Is there a gap in a qubit chain with the moves 001 ↔ 111 and 101 ↔ 110?

Each site of an infinite chain has the states |0⟩, |1⟩, and H = Σhᵢ, where hᵢ acts on 3 consecutive sites as P₁ + P₂ + (1/2)P₃, with orthogonal projectors on
P₁: 2|001⟩ − |111⟩
P₂: |101⟩ − 2|110⟩
P₃: the span of |011⟩, |100⟩
Bound Δ, the infimum of the positive spectrum over all finite defects and domain walls between zero-energy states.

All bounds are rounded outwards (lower ones down, upper ones up). The percentage width comes from the printed bounds, as does the percentage after “at least”, which is rounded down.

Up to period 3, the repeating pattern on which no term acts is 0.

Upper bounds. H maps a finite defect in such patterns only to other shapes and positions of it, and any positive level among these is at least Δ (z is the Bloch phase per step, tried at ±1). A search of hundreds of defects for low levels gave this example:
- …000 1 000… reaches more than 1000 shapes. Keeping 3, 10, 40, 200, 1000 of them, always adding the narrowest neighbour (widths up to 4, 6, 8, 10, 12), and minimizing ⟨H²⟩/⟨H⟩, which ignores zero modes, gives Δ ≤ 1.21, 1.19, 1.19, 1.19, 1.19, the last at z = 1.

On 4 sites, h₁+h₂ splits the strings on which it acts into connected classes:
0001 0111: [[8,−4], [−4,7]]/10, characteristic polynomial 10x² − 15x + 4, eigenvalues (15 − √65)/20, (15 + √65)/20
0010 1011 1101 1110: [[8,0,0,−4], [0,7,−4,0], [0,−4,10,−4], [−4,0,−4,10]]/10, characteristic polynomial 250x⁴ − 875x³ + 1020x² − 455x + 64, eigenvalues 0.265, 0.560, 1.08, 1.59
0011 1001 1111: [[13,0,−4], [0,13,−4], [−4,−4,4]]/10, characteristic polynomial (10x − 13)(10x² − 17x + 2), eigenvalues (17 − √209)/20, 13/10, (17 + √209)/20
0100 (and 1 more with this spectrum): 1/2
0101 0110 (and 1 more with this spectrum): [[2,−4], [−4,13]]/10, characteristic polynomial 10x² − 15x + 1, eigenvalues (15 − √185)/20, (15 + √185)/20

On 5 sites, h₁+h₂+h₃ has these classes:
the 10 strings connected to 00001: eigenvalues 0.134, 0.284, 0.628, 0.681, …
00010 01011 01101 01110: [[8,0,0,−4], [0,7,−4,0], [0,−4,15,−4], [−4,0,−4,15]]/10, characteristic polynomial 1000x⁴ − 4500x³ + 6830x² − 4095x + 836, eigenvalues 0.477, 0.635, 1.36, 2.03
00011 01001 01111: [[13,0,−4], [0,13,−4], [−4,−4,9]]/10, eigenvalues 1/2, 13/10, 17/10
00101 00110 10001 10010 10111 11011 11101 11110: [[10,−4,0,0,0,0,−4,0], [−4,21,0,0,0,0,0,−4], [0,0,13,0,−4,0,0,0], [0,0,0,13,0,0,0,−4], [0,0,−4,0,9,−4,0,0], [0,0,0,0,−4,15,−4,0], [−4,0,0,0,0,−4,12,−4], [0,−4,0,−4,0,0,−4,12]]/10, eigenvalues 0.340, 0.550, 0.903, 1.21, …
01000 (and 1 more with this spectrum): 1/2
01010 01100: [[1,−2], [−2,9]]/5, characteristic polynomial 5x² − 10x + 1, eigenvalues (5 − 2√5)/5, (5 + 2√5)/5
10100 11000: [[7,−4], [−4,13]]/10, eigenvalues 1/2, 3/2

A short certificate, checked exactly, is M = 0.15{h₁,h₂} + 0.74{h₂,h₃} + 0.11{h₃,h₄} + 0.5{h₁,h₃} + 0.5{h₂,h₄} + {h₁,h₄} + ΣᵢΣ_P aᵢ(P) g(P) Pᵢ ≥ 0, where h = Σg(P) P:
projector | g | a₁, a₂, a₃, a₄ | g − Σa
P₁ | 1 | −0.05, 0.1, 0.5, 0.2 | 0.25
P₂ | 1 | 0.25, 0.4, 0.12, −0.02 | 0.25
P₃ | 1/2 | 0.08, 0.13, 0.1, −0.06 | 0.25
The anticommutators have total weight 1 at each distance up to 3, as in H², and farther terms commute and have products ≥ 0. So the translates of M add up to at most H² − 0.25H, and Δ ≥ 0.25.

Lower bounds. Let εₘ be the least nonzero level of m consecutive terms with open ends. Terms more than 2 apart commute, so their products are ≥ 0, and ‖h‖ ≤ 1. Squaring the block and adding its translates, as Knabe did, then gives Δ ≥ (mεₘ − 2²)/(m − 2), which no length below makes positive. More flexibly, a semidefinite program makes Σᵢⱼhᵢhⱼ/(m − |i − j|) − γΣhᵢ/m + Y⊗1 − 1⊗Y ≥ 0 on the block, where Y acts on the excited states of m − 1 terms, within each class of strings that they connect. Over all translates Y cancels and only distant products are missing, so H² ≥ γH and Δ ≥ γ.
m | largest matrix | εₘ ≥ | in the class of | unknowns in Y | γ | seconds
3 | 10 | 0.1055 | 01010 | 27 | 0.136 | 0.04
4 | 20 | 0.1903 | 000001 | 115 | 0.372 | 0.06
5 | 42 | 0.2330 | 0000010 | 499 | 0.578 | 0.2
6 | 84 | 0.3171 | 00000101 | 2131 | 0.674 | 2
7 | 170 | 0.3609 | 000000011 | 8787 | 0.834 | 77
8 | 340 | 0.4447 | 0000000001 | – | not run | 0.1

What mattered at m = 5. Each version of that inequality is limited by a worst block state (uncertified), whose products at distance 0, 1, … add up to about the best γ, in units of its energy. With Y = 0 it has 17, 16, 34, 24, 9% of its energy on successive terms, whereas Y forces equal shares.
version | % of its energy in the leading parts of h | products by distance | γ
Y = 0 | P₂: 47, P₃: 39, P₁: 14 | 0.805, −0.457, −0.328, 0.148, 0.028 | 0.196
no products beyond distance 2 | P₂: 55, P₃: 29, P₁: 16 | 0.857, −0.465, −0.208 | 0.184
full | P₂: 58, P₃: 28, P₁: 14 | 0.862, −0.503, −0.130, 0.214, 0.135 | 0.578

So 0.834 ≤ Δ ≤ 1.19, a width of 30% of the upper bound. The level ε₈ ≤ 0.4448, with 4, 18, 8, 21, 9, 19, 15, 6% of its energy on successive terms, lies at least 46% below Δ: the ends put it inside the bulk gap.